A lower bound from overlapping impurity models for an 11-site piece of the triangular lattice in the attractive Hubbard model

The sites, with one orbital each, lie on a triangular grid:

 1
   2   3       4
 5   6   7   8   9
      10      11

The 16 nearest-neighbour bonds are 1–2–3, 5–6–7–8–9, 2–5, 2–6, 3–6, 3–7, 4–8, 4–9, 6–10, 7–10, 8–11 and 9–11. The Hamiltonian is H = −t Σ hᵢⱼ + U Σ nᵢ↑nᵢ↓, where hᵢⱼ = Σσ (c†ᵢσ cⱼσ + h.c.) hops along a bond. Here t = 1 and U = −3, so energies are in units of t.

We bound E₀, the lowest energy of this finite lattice model with 11 electrons, by writing H as small impurity models plus free electrons.

Bounds are rounded outwards (lower ones down, upper ones up). Gaps and their percentages come from the printed numbers.

The one-electron levels are −3.367, −2.598, −1.245, −0.224, 0 (twice), 0.613, 1.359, 1.606, 1.735 and 2.121, so 11 free electrons leave an open shell, with three in the two orbitals at 0. The best determinant found gives −24.140 and a Lanczos vector of spin 1/2 over 213,444 determinants gives E₀ ≤ −24.994. The difference, 0.854, serves as the correlation energy.

Let P be the spin-summed density matrix of free electrons at a temperature τ. For τ = 0.5, the best of seven tried for single sites, the chemical potential is 0.26 and the occupations, each rounded from its full value, are over 1.99, 1.99, 1.91, 1.45, 1.26 (×2), 0.66, 0.20, 0.13, 0.10 and 0.05. In P, site i is tied to just one other orbital, its bath fᵢ ∝ Σ Pᵢⱼcⱼ over j ≠ i. Since −3n↑n↓ = −1.5(n − 1)² − 1.5(n − 1), we take from H, for each site, the two-orbital piece −1.5(nᵢ − 1)² − vΣσ(c†ᵢσfᵢσ + h.c.) + a(nᵢ − 1) + b(Σσ f†ᵢσfᵢσ − 1), with fᵢ normalized. What remains has no interaction, and the lowest energies of all the parts add up to a lower bound, although the fᵢ overlap. A piece's lowest energy is taken over all electron numbers. Below, fᵢ is row i of 100P, rounded and without its smallest entries, for the first of the equivalent sites; v, a and b are tuned; and the slack is the piece's mean in the symmetry-averaged trial state less its bound.

sites | fᵢ ∝ | v | a | b | energy ≥ | slack
1 | 56c₂ − 11c₅ − 11c₆ − 6c₇ − 5c₃ + 3c₈ | 0.28 | −0.03 | 0.02 | −1.6975 | 0.108
2 | 56c₁ + 45c₅ + 38c₃ + 34c₆ − 17c₁₀ − 13c₇ − 6c₈ + 3c₉ | 0.92 | 0.02 | −0.12 | −2.7479 | 0.147
3 | 40c₇ + 38c₂ + 33c₆ − 17c₁₀ − 16c₅ − 5c₁ − 3c₄ − 3c₉ − 3c₁₁ | 0.39 | 0.15 | 0.18 | −1.8344 | 0.384
4, 11 | 47c₉ + 41c₈ − 20c₁₁ − 4c₁₀ − 3c₃ + 3c₅ − 3c₇ | 0.35 | 0.11 | 0.13 | −1.7772 | 0.117
5 | 45c₂ + 45c₆ − 19c₇ − 16c₃ − 11c₁ − 5c₁₀ + 3c₄ − 3c₈ + 3c₉ + 3c₁₁ | 0.33 | 0.02 | 0.08 | −1.7612 | 0.180
6 | 45c₅ + 44c₁₀ + 35c₇ + 34c₂ + 33c₃ − 11c₁ − 5c₈ | 0.66 | 0.48 | 0.31 | −2.2955 | 0.105
7 | 46c₁₀ + 41c₈ + 40c₃ + 35c₆ − 19c₅ − 13c₂ − 9c₉ − 6c₁ − 3c₄ − 3c₁₁ | 0.55 | 0.26 | 0.21 | −2.0847 | 0.159
8 | 41c₄ + 41c₇ + 41c₉ + 41c₁₁ − 6c₂ − 5c₆ + 3c₁ − 3c₅ − 3c₁₀ | 0.66 | 0.06 | −0.05 | −2.2798 | 0.140
9 | 47c₄ + 47c₁₁ + 41c₈ − 9c₇ + 3c₂ − 3c₃ + 3c₅ − 3c₁₀ | 0.71 | 0.13 | −0.09 | −2.3958 | 0.088
10 | 46c₇ + 44c₆ − 17c₂ − 17c₃ − 5c₅ − 4c₄ − 4c₁₁ − 3c₈ − 3c₉ | 0.36 | 0.07 | 0.09 | −1.7909 | 0.291

The 11 pieces add up to at least −22.4421. H's one-body matrix less theirs has eigenvalues e = −2.397, −1.158, −0.174, 0.082, 0.084, 0.088, 0.090, 0.091, 0.132, 0.320 and 0.573, and the remainder is Σ e(n − 1) over those orbitals. With 11 electrons Σ e(n − 1) is at least −4.769, so E₀ ≥ −4.769 − 22.4421 = −27.2111. The 11 pieces' slacks add up to 1.836, which is 83% of the 2.2171 between this and the upper bound.

With P unrounded, τ sets how far the baths reach. A piece can also be a bond with its baths (orthogonalized to it and each other), any one-body terms and tuned shares of U. Each bound is found and verified in about 0.2 s for sites and 1.6 s for bonds, and gaps are shares of the correlation energy.

τ | neighbours' share of Σ Pᵢⱼ², i ≠ j | E₀ ≥ from 11 sites | gap | E₀ ≥ from 16 bonds | gap
0.1 | 82% | −27.558 | 300% | −26.333 | 157%
0.2 | 85% | −27.349 | 276% | −26.303 | 153%
0.3 | 88% | −27.225 | 261% | −26.288 | 152%
0.5 | 92% | −27.178 | 256% | −26.253 | 147%
0.7 | 95% | −27.221 | 261% | −26.226 | 144%
1 | 98% | −27.224 | 261% | −26.214 | 143%
2 | 99.8% | −27.293 | 269% | −26.267 | 149%

Without baths, the bounds and gaps are −31.369 (746%) for sites, −30.005 (587%) for bonds, −28.278 (385%) for triples and −27.031 (239%) for connected sets of four. At best, −26.214 ≤ E₀ ≤ −24.994. At other U, the best of those temperatures give:

U | best determinant | E₀ ≤ | τ | E₀ ≥ from sites | gap | τ | E₀ ≥ from bonds | gap
−0.5 | −16.3049 | −16.3399 | 0.1 | −16.6402 | 858% | 0.1 | −16.5188 | 511%
−1 | −17.774 | −17.905 | 0.1 | −18.552 | 494% | 0.1 | −18.284 | 289%
−2 | −20.840 | −21.298 | 0.3 | −22.760 | 319% | 0.2 | −22.129 | 181%
−4 | −27.769 | −28.944 | 1 | −31.645 | 230% | 1 | −30.507 | 133%
−8 | −45.057 | −46.459 | 2 | −50.658 | 300% | 2 | −49.347 | 206%